The vertical singlet–triplet gap of HGeCl, by partitioning

HGeCl lies in the yz plane, with z pointing from Ge to Cl and H on the +y side. It has Ge–H = 1.61 Å, Ge–Cl = 2.21 Å and ∠HGeCl = 95°. Ĥ is the Coulomb Hamiltonian of 12 electrons (38 more are frozen) in 9 orbitals: 15a′² 16a′² 17a′² 6a″² 18a′² 19a′² of Hartree–Fock (RHF) in cc-pVDZ, and the 3 virtual combinations closest to the STO-3G space. Its rounded integrals define a finite-basis problem, not the continuum one. Energies are in mEh, with totals counted from E(RHF) = −2535.436 Eh. The Fock levels are 15a′ −1070 (91% on Cl), 16a′ −674 (61% on Ge), 17a′ −494 (58% on Cl), 6a″ −458 (95% on Cl), 18a′ −455 (83% on Cl), 19a′ −355 (62% on Ge), 7a″ 74 (95% on Ge), 20a′ 231 (75% on Ge) and 21a′ 374 (56% on Ge). Percentages are uncertified weights of orbitals on atoms and, below, of vectors in excitations i → a of the RHF determinant (only the largest are listed). The active orbitals are then relaxed to minimize the mean energy of the two states below (CASSCF), and keep their names.

Bound G = E(triplet) − E(singlet) between the lowest states of each spin in these orbitals (labels in Cs), from growing sets of perturbatively selected configurations. Bounds are rounded outwards. Widths are taken from the printed bounds; other table entries, intermediate steps and diagnostics use unrounded values.

As an exception, the bounds on G come from the printed bounds on the two energies. The Ritz bound U is rounded up.

Each set starts from the heaviest configuration in its spin's lowest state, as found by an untimed diagonalization. The kept configurations give a Ritz bound U, with residual r. Replacing Ĥ's block among the others by anything smaller gives a lower bound, as a small Schur complement. Two choices are a flat floor q, and a scaled diagonal U + κ(D − U), with D each configuration's mean energy. The best q and κ are found from that whole block, and proved by Cholesky factorizations. For small r, the scaled bound is usually about U − e₂/κ, where e₂ = Σr²/(D − U) is the second-order correction.

The singlet (1316 ¹A′ states) starts from RHF's occupations. Its largest second-order terms are 4.08 (19a′² → 7a″²), 3.54 (19a′² → 21a′²) and 3.07 (17a′ 19a′ → 21a′²). With a residual norm of 215.62 and q = 178, the flat bound is 89.87 − √(88.13² + 215.62²) ≈ −143.1.
kept | ms | U | ‖r‖ | q | flat bound | e₂ | κ | scaled bound | state that limits κ
1 | 2200 | 1.8 | 216 | 178 | −143.1 | 44.7 | 0.41 | −86.0 | 65% 6a″ → 7a″
6 | 2500 | −11.1 | 194 | 186 | −131.7 | 31.0 | 0.43 | −75.5 | 59% 6a″ → 7a″
24 | 2200 | −33.5 | 115 | 215 | −83.2 | 10.0 | 0.49 | −54.3 | 44% 6a″ → 7a″
87 | 1600 | −42.3 | 59.0 | 367 | −53.5 | 1.84 | 0.55 | −46.1 | 6.1% 17a′ 6a″² 19a′ → 7a″² 21a′²
242 | 1800 | −43.85 | 30.2 | 715 | −45.19 | 0.400 | 0.57 | −44.60 | 10% 17a′ 6a″² 19a′ → 7a″² 21a′²
593 | 4400 | −44.271 | 10.0 | 997 | −44.377 | 0.0337 | 0.62 | −44.330 | 6.9% 17a′ 6a″² 18a′ 19a′ → 7a″² 20a′ 21a′²
With 242 kept, the scaled bound is 0.29 under the uncertified −44.308, and the flat one 0.88. Plain U − e₂ is no bound: with 1 kept it gives −42.9, above that −44.308.

The triplet (1722 ³A″ states) starts from 19a′ → 7a″. Its largest second-order terms are 4.63 (18a′ → 7a″), 4.53 (16a′ → 7a″) and 3.65 (16a′ 19a′ → 7a″ 21a′). With a residual norm of 217.33 and q = 148, the flat bound is 107.08 − √(40.92² + 217.33²) ≈ −114.1.
kept | ms | U | ‖r‖ | q | flat bound | e₂ | κ | scaled bound | state that limits κ
1 | 5700 | 66.2 | 217 | 148 | −114.1 | 54.9 | 0.31 | −48.3 | 75% 18a′ → 7a″
7 | 4200 | 52.3 | 194 | 290 | −62.5 | 32.6 | 0.44 | −17.9 | 52% 6a″ 19a′ → 7a″²
28 | 4800 | 40.7 | 161 | 346 | −32.2 | 20.5 | 0.49 | 0.0 | 20% 6a″ 18a′ → 7a″²
106 | 5800 | 22.5 | 84.9 | 348 | −4.7 | 4.61 | 0.52 | 12.9 | 23% 6a″ 18a′ → 7a″²
305 | 4000 | 18.4 | 40.3 | 360 | 11.0 | 0.769 | 0.57 | 16.8 | 10% 6a″ 18a′ → 7a″²
776 | 6600 | 17.564 | 12.4 | 560 | 17.206 | 0.0544 | 0.62 | 17.468 | 7.8% 15a′ 16a′ 6a″ 18a′ → 7a″² 21a′²
With 305 kept, the scaled bound is 0.70 under the uncertified 17.505, and the flat one 6.5. Plain U − e₂ is no bound: with 7 kept it gives 19.7, above that 17.505. Ignoring the signs outside the kept 305, as Gershgorin's discs do, would cut κ from 0.57 to −0.60.

Factorizations show that no other symmetry of either spin in this space falls below its bound. Row by row, with the better lower bound, G lies in [−50.1, 152.2], [−6.8, 127.8], [33.5, 95.0], [55.2, 68.6], [60.65, 63.00] and [61.739, 61.894]. The last is [1.6800, 1.6843] eV, with a width of 0.25% of the uncertified |G| = 61.81 mEh. In this space the singlet is lower, as row 3 is the first to show.

Varying ∠HGeCl, with new orbitals and about 45% kept:
∠HGeCl | singlet | energy | triplet | energy | G
90° | ¹A′, 94% RHF's occupations | [−43.506, −43.435] | ³A″, 92% 19a′ → 7a″ | [21.59, 21.70] | [65.025, 65.206]
95° | ¹A′, 94% RHF's occupations | [−44.330, −44.271] | ³A″, 93% 19a′ → 7a″ | [17.468, 17.564] | [61.739, 61.894]
110° | ¹A′, 94% RHF's occupations | [−38.583, −38.530] | ³A″, 94% 19a′ → 7a″ | [10.912, 10.978] | [49.442, 49.561]
130° | ¹A′, 93% RHF's occupations | [−15.140, −15.075] | ³A″, 95% 19a′ → 7a″ | [13.892, 13.965] | [28.967, 29.105]
150° | ¹A′, 90% RHF's occupations | [22.369, 22.454] | ³A″, 94% 19a′ → 7a″ | [27.991, 28.064] | [5.537, 5.695]
170° | ¹A′, 84% RHF's occupations | [68.40, 68.53] | ³A″, 93% 19a′ → 7a″ | [51.18, 51.30] | [−17.35, −17.10]

So G falls at each step from 90° to 170°, and it has opposite signs at 150° and 170°.